Bound states of a waveguide junction with four leads

· · · ← A · ·
· · · · B · ·
· · C D E · ↑
· F G · H I J
· K · · L · ↓
← M · · · · ·

The lettered columns are 2, 2, 3, 3, 2 and 2 wide, and the rows, from the top, 3, 3, 3, 1, 2 and 3 high. Each arrow continues its row or column to infinity. With hard walls, bound the eigenvalues λₙ of −∇² below the continuum.

Bounds are rounded outwards (lower ones down, upper ones up). Gaps and binding energies come from the printed numbers.

The leads are 2 and 3 wide, so the continuum's edge is π²/9 = 1.096623. Hersch's method gives each shared border its own number p, and adds p∫ψ² over that border to the energy on one side and −p∫ψ² on the other, which changes nothing in total. Each piece then separates into intervals with these Robin coefficients at their ends (∞ at walls), and λ₁ is at least the lowest piece's level. The table gives each interval's two coefficients and its ground state, with rounded constants and coordinates measured within the piece, and adds up the exact levels, each rounded down.

piece | x ends: ground state | y ends: ground state | level ≥
A | (0.54, ∞): sin(0.735(3−x)) | (−0.02, ∞): sin(0.511(3−y)) | 0.539 + 0.260 = 0.799
B | (∞, ∞): sin(πx/3) | (−0.51, 0.02): cosh(0.547(3−y) + 0.037) | 1.096 − 0.300 = 0.796
C | (∞, −0.45): sin(0.271x) | (1.26, ∞): sin(0.849(3−y)) | 0.073 + 0.721 = 0.794
D | (0.45, −0.54): cosh(0.544x + 1.2) | (∞, ∞): sin(πy/3) | −0.296 + 1.096 = 0.800
E | (0.54, ∞): sin(0.735(3−x)) | (0.46, 0.51): cos(0.508y − 0.74) | 0.539 + 0.257 = 0.796
F | (∞, −1.92): sinh(1.92x) | (1.28, ∞): sin(2.12(1−y)) | −3.680 + 4.473 = 0.793
G | (1.92, ∞): sin(1.28(2−x)) | (∞, −1.26): sinh(0.907y) | 1.631 − 0.822 = 0.809
H | (∞, 3.01): sin(0.946x) | (0.68, −0.46): sinh(0.294y + 0.46) | 0.894 − 0.087 = 0.807
I | (−3.01, 1.17): cosh(3.01(2−x) + 0.41) | (∞, ∞): sin(πy) | −9.061 + 9.869 = 0.808
J | (−1.17, ∞): sinh(1.15(2−x)) | (1.29, 1.29): cos(1.45y − 0.73) | −1.315 + 2.109 = 0.794
K | (∞, ∞): sin(πx/2) | (0.56, −1.28): cosh(1.29y + 0.47) | 2.467 − 1.654 = 0.813
L | (∞, ∞): sin(πx/3) | (∞, −0.68): sinh(0.539y) | 1.096 − 0.291 = 0.805
M | (0.54, ∞): sin(1.03(2−x)) | (∞, −0.56): sinh(0.510y) | 1.055 − 0.260 = 0.795

The leads at A and M, with p = −0.54, have π²/9 − 0.54² ≥ 0.805 and the leads at J, with p = −1.29, have π²/4 − 1.29² ≥ 0.803. So λ₁ ≥ 0.793.

Cutting off a lead 1.5 widths down with a Robin wall of coefficient κ leaves a tail that costs at least its threshold minus κ². So λₙ is at least the smaller of that and the cut region's n-th level, which finite elements bound by Lehmann–Goerisch. The same functions, with tails that decay at the rate κ, give upper bounds. Binding is the edge minus the upper bound.

n | widest lead's κ | lower | upper | binding/edge | gap/binding
1 | 0.4658 | 0.879533 | 0.879562 | 19.8% | 0.013%
2 | 0.2411 | 1.03844 | 1.03848 | 5.30% | 0.069%

Neumann cuts at the arrows' tails (Robin ones in narrower leads) leave level 3 at or above 1.367, so exactly two levels lie below the edge. The maps give the trial probabilities in percent (uncertified), with the sign of ψ, or ± where both signs matter.

n = 1, with 1% in the leads:
 ·  ·  ·  2  ·  ·
 ·  ·  · 12  ·  ·
 ·  1 16 59  ·  ·
<1 <1  ·  7 <1 <1
<1  ·  ·  2  ·  ·
<1  ·  ·  ·  ·  ·

n = 2, with 35% in the leads:
  ·   ·   · +45   ·   ·
  ·   ·   · +13   ·   ·
  ·  <1  −2  −4   ·   ·
 <1  <1   ·  −1  <1  <1
 <1   ·   ·  <1   ·   ·
 <1   ·   ·   ·   ·   ·